Weighted clusters for the SU(3) Heisenberg model on a modulated face-centred cubic lattice, J = (0.4, 1, 0.8)

SU(3) spins, each with three colours, sit on an infinite face-centred cubic lattice with a periodic pattern of couplings. Its 3D cell has two sites (A1, A2), and A2(0,1,0) is A2 shifted by (0,1,0) cells. Each cell's twelve bonds form three symmetry classes:
class 1, J₁ = 0.4: A1–A2, A1–A2(0,1,0), A1–A2(−1,1,0) (making sheets)
class 2, J₂ = 1: A1–A2(0,0,1), A1–A2(1,0,1), A1–A2(0,1,1) (making sheets)
class 3, J₃ = 0.8: A1–A1(1,0,0), A1–A1(0,1,0), A1–A1(1,−1,0), A2–A2(1,0,0), A2–A2(0,1,0), A2–A2(1,−1,0) (making sheets)
H = Σ J Pᵢⱼ counts each bond once. Pᵢⱼ swaps two sites' colours. Bound the ground-state energy per site, e.

Bounds are rounded outwards (lower ones down, upper ones up), and a tiny safety margin can shift even round values. Unless stated otherwise, gaps and percentages come from the printed numbers.

Let p₁, p₂, p₃ be the means of ⟨P⟩ over each class. Then e = 0.6 p₁ + 1.5 p₂ + 2.4 p₃. The contents of Young diagrams with at most three rows show 3p₂ + 6p₃ ≥ −2 on a nine-arm star, 3p₁ + 3p₂ + 6p₃ ≥ −2 on a twelve-arm star and 5p₂ + 4p₃ ≥ −3 on a complete multipartite graph of 1 + 1 + 4 sites (A1, A2(0,0,1), A1(−1,0,0), A1(0,−1,0), A2(1,0,1), A2(0,1,1)). Multiplying by 2/15, 0.2 and 0.1 and summing gives e ≥ −0.9667.

Any state bounds e from above. These repeat a unit along the given cell vectors, perhaps with commuting or disjoint gates on top, so that interval arithmetic can evaluate them on the infinite lattice.
optimized unit | repeated by | e ≤
eight unentangled spins | (2,0,0) (0,1,1) (0,1,−1) | 0.5 + 10⁻⁶
one 10-site cluster | (3,−2,0) (1,1,0) (1,0,1) | 0.0798
one 10-site cluster joined by two 3-site and two 2-site gates | (3,−2,0) (1,1,0) (1,0,1) | 0.0738

For Anderson's cluster bound, spread one cell's total couplings, 1.2 for p₁, 3 for p₂ and 4.8 for p₃, over the matching terms in a cluster, to make an operator W. Averaged over its symmetry copies, ⟨W⟩ = 2e in the ground state, so e ≥ λ/2 for its lowest eigenvalue λ. The weights can be tuned, and other terms added with weights that cancel over equivalent places, since neither changes that average. These are five of 38 clusters tried with tuned weights, each the best trade-off of bound and simplicity in its size range, except III, picked as a weaker contrast:
I, a triangle with three of its 22 neighbours: A1, A2, A1(0,−1,0), A1(1,−1,0), A1(−1,0,0), A2(0,0,1)
II, A1 with seven of its twelve neighbours: A1, A2, A1(0,−1,0), A1(1,−1,0), A2(0,0,1), A2(1,0,1), A1(1,0,0), A1(−1,0,0)
III, A1 with three of its twelve neighbours and four further sites: A1, A2, A2(0,1,0), A2(−1,1,0), A1(0,0,−1), A1(−1,0,−1), A1(−1,1,−1), A2(−1,1,−1)
IV, A1 with eight of its twelve neighbours: A1, A2, A1(0,−1,0), A1(1,−1,0), A2(0,0,1), A2(1,0,1), A1(1,0,0), A1(−1,0,0), A2(0,1,1)
V, A1 with ten of its twelve neighbours: A1, A2, A1(0,−1,0), A1(1,−1,0), A2(0,0,1), A2(1,0,1), A1(1,0,0), A1(−1,0,0), A2(0,1,1), A1(0,1,0), A1(−1,1,0)

The table has certified lower bounds on e, with the number of free weights in brackets. The gap is from a row's best bound to the best trial state's energy, relative to 1.4262, that state's depth below the infinite-temperature energy 1.5.
cluster | sites | bonds by class | equal weights | tuned weights | added pair terms | added three-site terms | gap | seconds
I | 6 | 3+3+5 | −1.8801 | −1.2734 (4) | none free | −1.2095 (6) | 90% | 0.2
II | 8 | 3+6+8 | −1.3098 | −0.9224 (7) | none free | −0.8817 (17) | 67% | 0.6
III | 8 | 6+6+6 | −1.9290 | none free | none free | none free | 140% | <0.1
IV | 9 | 3+7+10 | −1.3369 | −0.8004 (9) | −0.8000 (11) | −0.7409 (30) | 57% | 2
V | 11 | 3+9+15 | −1.2143 | −0.6250 (13) | −0.6222 (20) | not run | 49% | 12
On V, tuned weights close 46% of the gap from −1.2143 and added pair terms 0.22%. The 6 sites of I beat the 8 of III by 0.7195.

Number the sites of V from 1 to 11. Each row's terms share its weight evenly.
for | terms | equal weight | mean in a ground state of that W | tuned weight
p₁ | 1–2 | 0.4 | −0.213 | 0.783
p₁ | 2–3, 2–4 | 0.8 | −0.787 | 0.417
p₂ | 1–5, 1–6 | 2/3 | −0.120 | 1.367
p₂ | 1–9 | 1/3 | 0.517 | 0.702
p₂ | 3–5, 4–6 | 2/3 | −0.053 | 0.331
p₂ | 5–8, 6–7 | 2/3 | −0.512 | 0.249
p₂ | 9–10, 9–11 | 2/3 | −0.591 | 0.351
p₃ | 1–3, 1–4 | 0.64 | 0.311 | 1.443
p₃ | 1–7, 1–8 | 0.64 | −0.336 | 1.042
p₃ | 1–10, 1–11 | 0.64 | −0.005 | 1.099
p₃ | 3–4 | 0.32 | −0.593 | 0.262
p₃ | 3–8, 4–7 | 0.64 | −0.130 | 0.276
p₃ | 5–6 | 0.32 | −0.302 | 0.158
p₃ | 5–9, 6–9 | 0.64 | −0.374 | 0.303
p₃ | 7–10, 8–11 | 0.64 | −0.347 | 0.08
p₃ | 10–11 | 0.32 | −0.577 | 0.137
Equal weights let p₃ be −0.593 on 3–4 but 0.311 on the equivalent 1–3. Tuning gives these two terms the weights 0.26 and 0.72, and both means become −0.085 in a mixture of the tuned W's lowest states. For the Young diagrams [5,5,1], [5,4,2], [6,4,1], [4,4,3], [6,3,2], W's lowest levels are −1.2503, −1.2497, −1.2298, −1.1694, −1.1390, and no other sector goes below the least of them. With these rounded weights, interval Cholesky factorization proves W ≥ −1.2503, so e ≥ −0.6252. The table's −0.6250 comes from a separate certificate, with the weights tuned to seven decimals.

That optimum still tells apart operators that the lattice makes equivalent. Added terms equalize the sets (a), (b) and (c) in turn, each the best of up to four tried, using six of the seven further free weights.
set | added terms | mean just before its turn | weight
(a) | P on 3–6, 4–5 | 0.598 | −0.0902
(a) | P on 5–11, 6–10 | 0.602 | 0.0082
(a) | P on 7–9, 8–9 | 0.689 | 0.082
(b) | P on 3–7, 4–8 | 0.490 | −0.021
(b) | P on 3–11, 4–10 | 0.459 | −0.0357
(b) | P on 7–11, 8–10 | 0.532 | 0.0567
(c) | P on 3–9, 4–9 | 0.482 | −0.0391
(c) | P on 5–7, 6–8 | 0.483 | −0.0147
(c) | P on 5–10, 6–11 | 0.527 | 0.0538
The 16 earlier weights are now 0.7688, 0.4312, 1.3529, 0.6998, 0.3354, 0.2564, 0.3555, 1.396, 1.0528, 1.0923, 0.2614, 0.2717, 0.1465, 0.3264, 0.1093, 0.1436. With this rounding, W ≥ −1.2445, so e ≥ −0.6223, a gain of 0.0029. With unrounded weights, the three steps bring 49.8%, 27.6% and 22.6% of the gain. The table's −0.6222 comes from a separate certificate, with all 20 free weights tuned to seven decimals.

The best lower bound is the table's entry for V with added pair terms, whose certificate isn't printed. So −0.6222 ≤ e ≤ 0.0738, which is 0.4262 to 1.1222 below the unentangled state's 0.5.
uncertified mean | optimum of cluster V | best trial state | difference × coefficient in e
p₁ | −0.2899 | 0.3287 | 0.3712
p₂ | −0.1611 | −0.2478 | −0.1301
p₃ | −0.0861 | 0.1034 | 0.4548
The last column adds up to 0.6959, which differs from cluster V's gap of 0.6960 owing to rounding.

Retuning cluster IV, without added terms, at other values of J₃ gives these bounds, beside its uncertified means:
J₃ | e ≥ | p₁ | p₂ | p₃
0.2 | −0.7948 | −0.36 | −0.46 | 0.18
0.4 | −0.7158 | −0.41 | −0.37 | 0.07
0.6 | −0.7031 | −0.37 | −0.27 | −0.05
1 | −1.0034 | 0.08 | 0.08 | −0.39
1.2 | −1.2544 | 0.16 | 0.16 | −0.44
1.6 | −1.8088 | 0.22 | 0.22 | −0.48
Used as a trial state at another J₃, the original ground state has energy e + (3p₃)(J₃ − 0.8), which can't be below that row's bound. Since e ≤ 0.0738, J₃ = 1.6 gives p₃ ≥ (−1.8088 − 0.0738)/2.4 ≥ −0.785 and J₃ = 0.2 gives p₃ ≤ (−0.7948 − 0.0738)/(−1.8) ≤ 0.483.